The occupation of π₄ in divinyl ketone from density matrices under an energy cap

Divinyl ketone, C₅H₆O, is the planar all-trans zigzag CH₂–CH–C(O)–CH–CH₂, numbered 1 to 5 in that order, with O6 on C3. Its chain bonds lie in the yz plane at ±30° to +y, with the even atoms towards +z, and all its angles are 120°. Its bonds, and their symmetric copies, are C1–C2 = 1.34, C2–C3 = 1.50, C3–O6 = 1.22 and C–H = 1.09 Å. Ĥ is the Coulomb Hamiltonian of 6 π electrons (38 more are frozen) in 6 orbitals: π₁² π₂² π₃² of Hartree–Fock (RHF) in cc-pVDZ, and the 3 virtual π combinations closest to the STO-3G space. Its rounded integrals define a finite-basis problem, not the continuum one. Energies are in mEh, with totals counted from E(RHF) = −267.671 Eh. The Fock levels are π₁ −544 (45% on O6), π₂ −385 (26% each on C2 and C4), π₃ −379 (24% on O6), π₄ 161 (28% on C3), π₅ 276 (26% each on C1 and C5) and π₆ 402 (35% on C3). Percentages are uncertified weights of orbitals on atoms and, below, of vectors in excitations i → a of the RHF determinant (only the largest are listed).

ψ is the lowest of 95 ¹A₁ states (in C₂v), and A is the occupation of π₄, the number of electrons in that orbital. Operators are projected on these states. Enclose ⟨A⟩ in ψ by semidefinite programs over the 204 elements of the one- and two-electron density matrices, given the electron number N, the spin S and an upper bound U on the energy. Bounds are rounded outwards. Widths are taken from the printed bounds; other table entries, intermediate steps and diagnostics use unrounded values.

The one-electron matrix of A has the rounded eigenvalues 0 (×5), 1. Filling the unrounded ones from either end with 3 pairs gives A₋ = 0 ≤ A ≤ A₊ = 2. Every state has ⟨O†O⟩ ≥ 0 for O ~ aa (D), a†a† (Q) and a†a (G), and ⟨O†O + OO†⟩ ≥ 0 for aaa (T1) and a†aa (T2). For O ~ a†a that keep its spin and spatial symmetry, the eigenstate ψ also obeys 7 Brillouin equations ⟨[Ĥ, O]⟩ = 0 (B) and, being the lowest, stability, ⟨[O†, [Ĥ, O]]⟩ ≥ 0 (St). So ⟨A⟩ lies between the extremes of A over all density matrices that pass these tests and have ⟨Ĥ⟩ ≤ U; no gap is needed. With U = −76.79, from full CI, verified dual solutions give these intervals, whose widths are in units of 0.0922, the distance from RHF's 0 to the uncertified true 0.0922:
conditions | largest block | seconds | energy ≥ | ⟨A⟩ | width
D and occupations ≤ 2 | 13 | 0.093 | −981 | [A₋, A₊] | 22
DQ | 13 | 0.12 | −135 | [0.00, 1.06] | 11
DQG | 20 | 0.26 | −79.6 | [0.05, 0.16] | 1.2
DQG + B | 20 | 0.27 | −79.6 | [0.05, 0.16] | 1.2
DQG + T1 + T2 | 112 | 4.4 | −76.820 | [0.0874, 0.0973] | 0.11
DQG + T1 + T2 + B | 112 | 4.4 | −76.820 | [0.0875, 0.0973] | 0.11

B removes under 3% of the DQG width. It cannot raise the energy bound, since the relaxed set is closed under orbital rotations. T1 and T2 take the distance from that bound to U from 2.81 to 0.03, for which a square-root law predicts a width of 0.11×√(0.03/2.81) ≈ 0.011; it is 0.0099. Keeping occupations between 0 and 2, DQG + B gives [0.04, 0.20] without D, [0.04, 0.19] without Q and [0.00, 1.04] without G.

On states of this N and S, with the squares O†O sorted by O's spin, the DQG certificates read, with rounded multipliers, A − 0.05 ⪰ 0.00628(U − Ĥ) + squares, whose mean in ψ includes 39% from singlet G, 32% from triplet G and 15% from singlet D; and 0.16 − A ⪰ 0.0117(U − Ĥ) + squares, whose mean in ψ includes 40% from singlet G, 24% from singlet D and 23% from triplet G. DQG's extreme one-electron density matrices (uncertified) differ most in:
element | of A | at the minimum | in ψ | at the maximum
π₄ | 1 | 0.053 | 0.092 | 0.154
π₃ | 0 | 1.943 | 1.920 | 1.877
π₃–π₄ | 0 | 0.038 | 0.074 | 0.082
π₂ | 0 | 1.943 | 1.929 | 1.911
The minimum has |⟨[Ĥ, O]⟩| = 12 for the rotation of π₃ into π₄, and a violated doublet T2 condition, led by a†(π₃) a(π₁) a(π₅). The maximum has |⟨[Ĥ, O]⟩| = 14 for the rotation of π₃ into π₄, and a violated doublet T2 condition, led by a†(π₅) a(π₁) a(π₆).

Looser caps give these intervals, beside the extremes over genuine states under the same cap:
cap U | all ¹A₁ states (uncertified) | DQG | DQG + B | DQG + B + St
none | – | [A₋, A₊] | [A₋, A₊] | [A₋, 1.99]
0 (RHF) | [0.00, 0.54] | [A₋, 0.59] | [A₋, 0.58] | [A₋, 0.58]
−72.0 (CISD) | [0.04, 0.17] | [0.03, 0.20] | [0.03, 0.20] | [0.03, 0.20]
−76.79 (full CI) | [0.0897, 0.0947] | [0.05, 0.16] | [0.05, 0.16] | [0.05, 0.16]